Casimir inequalities for a spin-½ Heisenberg strip with three sites, one triangle and one square per cell

Each cell n ∈ ℤ has spins aₙ, bₙ and cₙ of length ½ (ħ = 1), and

H = Σₙ [aₙ·bₙ + aₙ·cₙ + bₙ·cₙ + aₙ·aₙ₊₁ + bₙ·bₙ₊₁].

Bound the ground-state energy per cell, e, in exact rationals by adding angular momenta.

Bounds and percentage ranges are rounded outwards (lower ends down, upper ends up), but a fraction's decimal after ≈ is rounded to the nearest. The gap and percentages come from the printed bounds.

Averaged over n, let x = ⟨aₙ·bₙ⟩, y = ⟨aₙ·cₙ + bₙ·cₙ⟩/2 and z = ⟨aₙ·aₙ₊₁ + bₙ·bₙ₊₁⟩/2, so that e = x + 2y + 2z. A block here is two groups of spins, with one coupling inside each and one between them. The pairs in a group of total length A add up to [A(A + 1) − Σs(s + 1)]/2, and groups of lengths A ≥ B have a scalar product in [−B(A + 1), AB]. A block's lowest level, averaged over its images under the lattice's symmetries, is a linear inequality on the means, and a linear program combines these.

Single bonds give x ≥ −3/4, y ≥ −3/4 and z ≥ −3/4, so e ≥ −3/4 − 3/2 − 3/2 = −15/4 = −3.75.

Blocks of three spins:
- (a₁ + b₁ + c₁)² ≥ 3/4 (spin ½ or more) puts its three pairs' sum at or above (3/4 − 3×3/4)/2, so x + 2y ≥ −3/4 (the last optimum had −9/4).
- a₂·(a₁ + a₃) ≥ −½×(1 + 1), so z ≥ −1/2 (was −3/4).
Then e = (x + 2y) + 2z ≥ −3/4 − 1 = −7/4 = −1.75. An optimal point is x = −1/2, y = −1/8, z = −1/2. Such blocks of four, five or six gain nothing in x, y and z alone.

Bring in the uncoupled p = ⟨aₙ·cₙ₊₁ + bₙ·cₙ₊₁ + cₙ·aₙ₊₁ + cₙ·bₙ₊₁⟩/4, q = ⟨aₙ·bₙ₊₁ + bₙ·aₙ₊₁⟩/2 and r = ⟨aₙ·aₙ₊₂ + bₙ·bₙ₊₂⟩/2, which must cancel in the end:
- With a₁ + b₂ + c₂ + a₃ of length 0, 1 or 2, 4 a₂·(a₁ + b₂ + c₂ + a₃) + a₁·b₂ + a₁·c₂ + a₁·a₃ + b₂·c₂ + b₂·a₃ + c₂·a₃ is at least 0 − 3/2 = −3/2, −4 − 1/2 = −9/2 or −6 + 3/2 = −9/2, so 4x + 5y + 8z + 2p + 2q + r ≥ −9/2.
- With a₂ + b₂ of length 0 or 1, −2 c₁·(a₂ + b₂) + a₂·b₂ is at least 0 − 3/4 = −3/4 or −1 + 1/4 = −3/4, so x − 4p ≥ −3/4.
- With a₁ + c₂ + a₃ of length ½ or 3/2, 3 a₂·(a₁ + c₂ + a₃) + a₁·c₂ + a₁·a₃ + c₂·a₃ is at least −9/4 − 3/4 = −3 or −15/4 + 3/4 = −3, so 3y + 6z + 2p + r ≥ −3.
- With b₁ + c₁ of length 0 or 1, −2 a₂·(b₁ + c₁) + b₁·c₁ is at least 0 − 3/4 = −3/4 or −1 + 1/4 = −3/4, so y − 2p − 2q ≥ −3/4.
- a₁·a₃ ≤ ½×½, so r ≤ 1/4.
Then e = (5/14)(x + 2y) + (1/7)(4x + 5y + 8z + 2p + 2q + r) + (1/14)(x − 4p) + (1/7)(3y + 6z + 2p + r) + (1/7)(y − 2p − 2q) − (2/7)r ≥ −15/56 − 9/14 − 3/56 − 3/7 − 3/28 − 1/14 = −11/7 ≈ −1.5714. An optimal point is x = 1/28, y = −11/28, z = −23/56, p = 11/56, q = −1/56, r = 1/4.

All two-group blocks of up to six among seven consecutive spins (ordered a₁, b₁, c₁, a₂, …), with 10 unknowns, stay at −11/7. The uncoupled p, q and r were picked with hindsight, by trying subsets of the means in this program's certificate.

From above, take products of blocks in which two groups at full length are coupled to their least total spin. The projection theorem gives the moments, and a bond between blocks has their product. Periods of 1, 2 and 3 cells were searched.
- Single spins, repeated every two cells: point a₁, b₁, c₂ up and c₁, a₂, b₂ down. Then x = 1/4, y = −1/4 and z = −1/4, so e ≤ −3/4 = −0.75.
- Pairs, repeated every two cells: couple a₁ with a₂ to a singlet, so that ⟨a₁·a₂⟩ = −3/4; likewise b₁ with c₁; likewise b₂ with c₂. Then x = 0, y = (−2×3/4 + 2×0)/4 = −3/8 and z = (−3/4 + 3×0)/4 = −3/16, so e ≤ −9/8 = −1.125.
- Up to five spins: nothing lower was found.

Numerically, weighted clusters of 13 spins certify e ≥ −1.446 (1 s for the best cluster tried), and a matrix-product state of bond dimension 32 certifies e ≤ −1.387 (2 s). The gap between the rational bounds −11/7 and −9/8 is 0.446, about 32% of |e| ≈ 1.387. By the numerical bounds, the rational lower bound's own error is 28 to 42% of that gap.

The matrix-product state has x = 0.033, y = −0.349, z = −0.361, p = 0.148, q = −0.025 and r = 0.141 (uncertified). Its excess over −11/7, which includes its own error, is the sum of each inequality's slack times its multiplier:

inequality | slack | multiplier | product
x + 2y ≥ −3/4 | 0.085 | 5/14 | 0.030
4x + 5y + 8z + 2p + 2q + r ≥ −9/2 | 0.386 | 1/7 | 0.055
x − 4p ≥ −3/4 | 0.191 | 1/14 | 0.014
3y + 6z + 2p + r ≥ −3 | 0.224 | 1/7 | 0.032
y − 2p − 2q ≥ −3/4 | 0.155 | 1/7 | 0.022
r ≤ 1/4 | 0.109 | 2/7 | 0.031

These products, from the rounded means, add up to 0.184.